Which excitation classes a density-matrix bound needs: diboron dioxide (OBBO) with B1–B2 at 3.3 Å, (10e, 10o)

The model geometry is linear, with these bond lengths in Å: B1–O1, B2–O2 1.20; B1–B2 1.65. From there B1–B2 is set to 3.3 Å, the pieces moving rigidly. H is the Coulomb Hamiltonian of 10 electrons in the 10 natural orbitals of a ¹Ag CASSCF/def2-SVP solution, with 8 inner orbitals (4 ag, 4 b₁u) kept full. This finite model is defined by its integrals in double precision, and its lower bounds say nothing about the continuum.

Orbitals (D2h labels; main atomic weights):
1 (b₂u), 2 (b₃u): π(B–O, B–B); O 2p 74%, B 2p 25%
3 (b₂g), 4 (b₃g): π(B–O); O 2p 74%, B 2p 25%
5 (ag): σ(B1–B2); B 2s 56%, B 2p 43%
6 (b₁u): σ*(B1–B2); B 2s 64%, B 2p 34%
7 (b₂u), 8 (b₃u): mixed π; B 2p 68%, O 2p 23%
9 (b₂g), 10 (b₃g): π*(B–O, B–B); B 2p 68%, O 2p 23%

The determinant Φ with occupations |2222200000⟩ lies at −198.7906 hartree. E is H's lowest singlet eigenvalue, in millihartree (mEh) from there, and −E will be called the correlation energy. If operators are sorted by whether each index is filled or empty in Φ, which classes tighten the lower bound?

Energy bounds are rounded outwards (lower ones down, upper ones up). The gaps and percentages that follow come from the printed numbers.

⟨H⟩ is linear in the one- and two-electron density matrices (the moments), so its minimum under conditions that every state obeys is a lower bound, here certified in interval arithmetic. The minimizing moments are called the optimum. With annihilators a, occupations n = a†a and their total N, ⟨B†B⟩ ≥ 0 for any linear combination B of monomials aa (D), a†a† (Q) or a†a (G). For aaa (T1) or a†aa (T2), the three-electron terms cancel in ⟨B†B + BB†⟩ ≥ 0. The moments are spin-invariant, and obey the sum rules ⟨X(N − 10)⟩ = ⟨XS_z⟩ = 0 for X = 1 or a†a.

Full CI (2,584 ¹Ag functions) gives a state Ψ with the leading weights |2222200000⟩ 0.685, |2222020000⟩ 0.216, |2112200110⟩ 0.0089, |1221201001⟩ 0.0089, |1122201100⟩ 0.0035, |2211201100⟩ 0.0035 and occupations 1.951, 1.951, 1.951, 1.951, 1.515, 0.485, 0.050, 0.050, 0.048, 0.048. Ψ proves E ≤ −242.646 and is numerically exact, so a lower bound's gap to that is its own slack. DQG gives E ≥ −258.35 in 0.3 s, a gap of 15.704 mEh, or 6.5% of the correlation energy.

Write o for an annihilator on the filled orbitals 1, 2, 3, 4 and 5, and v for one on the empty 6, 7, 8, 9 and 10. The column Φ has ⟨B†B⟩, or ⟨B†B + BB†⟩, in Φ for a monomial B on distinct spin orbitals. Moments are uncertified. Barring one class of monomials from the B of DQG gives:
class | monomials | Φ | E ≥ without it | factor on the gap
oo (D) | C(10,2) = 45 | 1 | −269.8 | ×1.73
ov (D) | 10×10 = 100 | 0 | −270.5 | ×1.77
vv (D) | C(10,2) = 45 | 0 | −273.5 | ×1.96
o†o† (Q) | C(10,2) = 45 | 0 | −264.5 | ×1.39
o†v† (Q) | 10×10 = 100 | 0 | −260.04 | ×1.11
v†v† (Q) | C(10,2) = 45 | 1 | −263.8 | ×1.35
o†o (G) | 10×10 = 100 | 0 | −3198 | ×188
o†v (G) | 10×10 = 100 | 0 | −891 | ×41.3
v†o (G) | 10×10 = 100 | 1 | −816 | ×36.5
v†v (G) | 10×10 = 100 | 0 | −3106 | ×182

Without vv, the optimum violates D, for example on orbitals 5 [σ(B1–B2)], 6 [σ*(B1–B2)], 7 [mixed π] and 10 [π*(B–O, B–B)]. Take B₁ = a₆↓a₅↑ and B₂ = a₁₀↑a₇↓.
rounded mean of | Ψ | optimum
B₁†B₁ = n₅↑n₆↓ | 0.002 | 0.016
B₂†B₂ = n₇↓n₁₀↑ | 0.007 | −0.002
B₁†B₂ = a†₅↑a†₆↓a₁₀↑a₇↓ | 0.000 | −0.040
The last column's −0.002 for B₂ is already impossible, and the cross term makes it worse. For B = B₁ + B₂, ⟨B†B⟩ = 0.016 − 0.002 − 2×0.040 = −0.066, against 0.009 in Ψ.

Without o†o†, the optimum violates Q, for example on orbitals 5 [σ(B1–B2)] and 6 [σ*(B1–B2)]. Take B₁ = a†₆↑a†₆↓ and B₂ = a†₅↑a†₅↓.
rounded mean of | Ψ | optimum
B₁†B₁ = (1−n₆↑)(1−n₆↓) = 1 − n₆↑ − n₆↓ + n₆↑n₆↓ | 0.751 | 0.643
B₂†B₂ = (1−n₅↑)(1−n₅↓) = 1 − n₅↑ − n₅↓ + n₅↑n₅↓ | 0.237 | 0.194
B₁†B₂ = a₆↓a₆↑a†₅↑a†₅↓ = a†₅↑a†₅↓a₆↓a₆↑ | −0.422 | −0.400
For B = B₁ + 2B₂, the last column gives ⟨B†B⟩ = 0.643 + 4×0.194 − 4×0.400 = −0.181, against 0.011 in Ψ.

Without o†o, the optimum violates G, for example on orbitals 2 [π(B–O, B–B)], 3 [π(B–O)], 5 [σ(B1–B2)] and 6 [σ*(B1–B2)]. Take B₁ = a†₂↑a₆↓ and B₂ = a†₃↑a₅↓.
rounded mean of | Ψ | optimum
B₁†B₁ = (1−n₂↑)n₆↓ = n₆↓ − n₂↑n₆↓ | 0.006 | 0.006
B₂†B₂ = (1−n₃↑)n₅↓ = n₅↓ − n₃↑n₅↓ | 0.018 | −0.041
B₁†B₂ = a†₆↓a₂↑a†₃↑a₅↓ = −a†₃↑a†₆↓a₅↓a₂↑ | 0.000 | −0.521
The last column's −0.041 for B₂ is already impossible, and the cross term makes it worse. For B = B₁ + B₂, ⟨B†B⟩ = 0.006 − 0.041 − 2×0.521 = −1.077, against 0.024 in Ψ.

Now add one three-index class to DQG. An eigenvalue is the least value of a condition's mean square over B with coefficients of norm 1, here at the DQG optimum (– if above −10⁻⁵).
class | monomials | Φ | eigenvalue | E ≥ | gap closed
ooo (T1) | C(10,3) = 120 | 1 | – | −258.35 | 0%
oov (T1) | C(10,2)×10 = 450 | 0 | −0.0091 | −252.98 | 34%
ovv (T1) | 10×C(10,2) = 450 | 0 | −0.013 | −255.05 | 21%
vvv (T1) | C(10,3) = 120 | 1 | – | −258.35 | 0%
o†oo (T2) | 10×C(10,2) = 450 | 0 | −0.00080 | −258.32 | 0.2%
o†ov (T2) | 10×10×10 = 1000 | 0 | −0.017 | −256.13 | 14%
o†vv (T2) | 10×C(10,2) = 450 | 1 | – | −258.35 | 0%
v†oo (T2) | 10×C(10,2) = 450 | 1 | – | −258.35 | 0%
v†ov (T2) | 10×10×10 = 1000 | 0 | −0.012 | −253.11 | 33%
v†vv (T2) | 10×C(10,2) = 450 | 0 | – | −258.35 | 0%

Within oov, the DQG optimum violates T1, for example on orbitals 1 [π(B–O, B–B)], 4 [π(B–O)], 5 [σ(B1–B2)], 6 [σ*(B1–B2)], 7 [mixed π] and 10 [π*(B–O, B–B)]. Take B₁ = a₆↑a₁↓a₁↑, B₂ = a₇↑a₅↓a₄↑ and B₃ = a₁₀↑a₅↓a₁↑, with {B₁†, B₂} = 0 (braces are anticommutators).
rounded mean of | Ψ | DQG
{B₁†, B₁} = n₁↑n₁↓n₆↑ + (1−n₁↑)(1−n₁↓)(1−n₆↑) = 1 − n₁↑ − n₁↓ − n₆↑ + n₁↑n₁↓ + n₁↑n₆↑ + n₁↓n₆↑ | 0.2369 | 0.2450
{B₂†, B₂} = n₄↑n₅↓n₇↑ + (1−n₄↑)(1−n₅↓)(1−n₇↑) | 0.0137 | 0.0185
{B₃†, B₃} = n₁↑n₅↓n₁₀↑ + (1−n₁↑)(1−n₅↓)(1−n₁₀↑) | 0.0134 | 0.0082
{B₁†, B₃} = [n₁↑ + (1−n₁↑)]a†₁↓a†₆↑a₁₀↑a₅↓ = a†₁↓a†₆↑a₁₀↑a₅↓ | −0.0184 | −0.0347
{B₂†, B₃} = [n₅↓ + (1−n₅↓)]a†₄↑a†₇↑a₁₀↑a₁↑ = a†₄↑a†₇↑a₁₀↑a₁↑ | 0.0110 | 0.0121
For B = B₁ − 3B₂ + 5B₃, the last column gives ⟨B†B + BB†⟩ = 0.2450 + 9×0.0185 + 25×0.0082 − 10×0.0347 − 30×0.0121 = −0.0935, against 0.1812 in Ψ. Alone, this 3×3 block gains next to nothing.

Two classes in the same B also bring their cross terms. The best six of the 21 pairs within T1 or T2:
pair | their separate shares | E ≥ | gap closed
oov with ovv | 34% and 21% | −250.27 | 51%
o†ov with v†ov | 14% and 33% | −250.56 | 50%
o†ov with v†vv | 14% and 0% | −251.35 | 45%
o†oo with v†ov | 0.2% and 33% | −251.69 | 42%
v†ov with v†vv | 33% and 0% | −251.76 | 42%
oov with vvv | 34% and 0% | −251.88 | 41%

Across oov and ovv, the DQG optimum violates T1, for example on orbitals 1 [π(B–O, B–B)], 4 [π(B–O)], 5 [σ(B1–B2)], 6 [σ*(B1–B2)], 7 [mixed π] and 10 [π*(B–O, B–B)]. Take B₁ = a₇↑a₆↑a₁↑, B₂ = a₇↑a₅↑a₄↑, B₃ = a₁₀↑a₆↑a₄↑ and B₄ = a₁₀↑a₅↑a₁↑.
rounded mean of | Ψ | DQG
{B₁†, B₁} = n₁↑n₆↑n₇↑ + (1−n₁↑)(1−n₆↑)(1−n₇↑) = 1 − n₁↑ − n₆↑ − n₇↑ + n₁↑n₆↑ + n₁↑n₇↑ + n₆↑n₇↑ | 0.01186 | 0.01997
{B₂†, B₂} = n₄↑n₅↑n₇↑ + (1−n₄↑)(1−n₅↑)(1−n₇↑) | 0.01170 | 0.01625
{B₃†, B₃} = n₄↑n₆↑n₁₀↑ + (1−n₄↑)(1−n₆↑)(1−n₁₀↑) | 0.01205 | 0.00943
{B₄†, B₄} = n₁↑n₅↑n₁₀↑ + (1−n₁↑)(1−n₅↑)(1−n₁₀↑) | 0.01151 | 0.00926
{B₁†, B₂} = [n₇↑ + (1−n₇↑)]a†₁↑a†₆↑a₅↑a₄↑ = a†₁↑a†₆↑a₅↑a₄↑ | −0.00012 | 0.00278
{B₁†, B₃} = [n₆↑ + (1−n₆↑)]a†₁↑a†₇↑a₁₀↑a₄↑ = a†₁↑a†₇↑a₁₀↑a₄↑ | 0.01133 | 0.01375
{B₁†, B₄} = [n₁↑ + (1−n₁↑)]a†₆↑a†₇↑a₁₀↑a₅↑ = a†₆↑a†₇↑a₁₀↑a₅↑ | −0.00015 | 0.00190
{B₂†, B₃} = [n₄↑ + (1−n₄↑)]a†₅↑a†₇↑a₁₀↑a₆↑ = a†₅↑a†₇↑a₁₀↑a₆↑ | −0.00009 | 0.00187
{B₂†, B₄} = [n₅↑ + (1−n₅↑)]a†₄↑a†₇↑a₁₀↑a₁↑ = a†₄↑a†₇↑a₁₀↑a₁↑ | 0.01098 | 0.01212
{B₃†, B₄} = [n₁₀↑ + (1−n₁₀↑)]a†₄↑a†₆↑a₅↑a₁↑ = a†₄↑a†₆↑a₅↑a₁↑ | −0.00013 | 0.00253
For B = 2B₁ − 2B₂ − 3B₃ + 3B₄, the last column gives ⟨B†B + BB†⟩ = 4×0.01997 + 4×0.01625 + 9×0.00943 + 9×0.00926 − 8×0.00278 − 12×0.01375 + 12×0.00190 + 12×0.00187 − 12×0.01212 − 18×0.00253 = −0.01989, against 0.03898 in Ψ. Alone, this 4×4 block gains next to nothing.

Across o†ov and v†ov, the DQG optimum violates T2, for example on orbitals 1 [π(B–O, B–B)], 4 [π(B–O)], 5 [σ(B1–B2)], 6 [σ*(B1–B2)], 7 [mixed π] and 10 [π*(B–O, B–B)]. Take B₁ = a†₅↓a₁₀↑a₁↑, B₂ = a†₆↓a₁₀↑a₄↑, B₃ = a†₆↓a₇↑a₁↑ and B₄ = a†₅↓a₇↑a₄↑.
rounded mean of | Ψ | DQG
{B₁†, B₁} = n₁↑(1−n₅↓)n₁₀↑ + (1−n₁↑)n₅↓(1−n₁₀↑) = n₅↓ − n₁↑n₅↓ + n₁↑n₁₀↑ − n₅↓n₁₀↑ | 0.0117 | 0.0189
{B₂†, B₂} = n₄↑(1−n₆↓)n₁₀↑ + (1−n₄↑)n₆↓(1−n₁₀↑) | 0.0118 | 0.0177
{B₃†, B₃} = n₁↑(1−n₆↓)n₇↑ + (1−n₁↑)n₆↓(1−n₇↑) | 0.0122 | 0.0104
{B₄†, B₄} = n₄↑(1−n₅↓)n₇↑ + (1−n₄↑)n₅↓(1−n₇↑) | 0.0115 | 0.0087
{B₁†, B₂} = −[n₁₀↑ + (1−n₁₀↑)]a†₁↑a†₆↓a₅↓a₄↑ = −a†₁↑a†₆↓a₅↓a₄↑ | −0.0003 | −0.0008
{B₁†, B₃} = −[n₁↑ + (1−n₁↑)]a†₆↓a†₁₀↑a₇↑a₅↓ = −a†₆↓a†₁₀↑a₇↑a₅↓ | −0.0003 | −0.0025
{B₁†, B₄} = [(1−n₅↓) + n₅↓]a†₁↑a†₁₀↑a₇↑a₄↑ = a†₁↑a†₁₀↑a₇↑a₄↑ | 0.0110 | 0.0121
{B₂†, B₃} = [(1−n₆↓) + n₆↓]a†₄↑a†₁₀↑a₇↑a₁↑ = a†₄↑a†₁₀↑a₇↑a₁↑ | 0.0113 | 0.0138
{B₂†, B₄} = −[n₄↑ + (1−n₄↑)]a†₅↓a†₁₀↑a₇↑a₆↓ = −a†₅↓a†₁₀↑a₇↑a₆↓ | −0.0002 | −0.0010
{B₃†, B₄} = −[n₇↑ + (1−n₇↑)]a†₁↑a†₅↓a₆↓a₄↑ = −a†₁↑a†₅↓a₆↓a₄↑ | −0.0002 | 0.0000
For B = 2B₁ − 2B₂ + 3B₃ − 2B₄, the last column gives ⟨B†B + BB†⟩ = 4×0.0189 + 4×0.0177 + 9×0.0104 + 4×0.0087 + 8×0.0008 − 12×0.0025 − 8×0.0121 − 12×0.0138 − 8×0.0010 − 12×0.0000 = −0.0192, against 0.0258 in Ψ. Alone, this 4×4 block gains next to nothing.

From the best pair, classes are added according to the eigenvalue that they expose at the last optimum.
added | eigenvalue | spin-adapted operators | E ≥ | gap over −E | DQG gap closed | seconds
oov, ovv | −0.014 | 350 | −250.27 | 3.1% | 51% | 0.5
vvv | −0.0020 | 400 | −248.80 | 2.5% | 61% | 0.5
ooo | −0.0012 | 450 | −248.62 | 2.5% | 62% | 0.7
o†ov | −0.00099 | 825 | −248.30 | 2.3% | 64% | 1
v†vv | −0.0012 | 1000 | −247.82 | 2.1% | 67% | 1.2
v†oo | −0.0055 | 1175 | −246.85 | 1.7% | 73% | 1.6
v†ov | −0.00082 | 1550 | −245.30 | 1.1% | 83% | 2.6
o†vv | −0.00087 | 1725 | −244.75 | 0.87% | 87% | 3.4
o†oo | −0.00065 | 1900 | −244.205 | 0.64% | 90% | 4.8

With 18% of the operators, oov and ovv bring 57% of what all of T1 and T2 bring.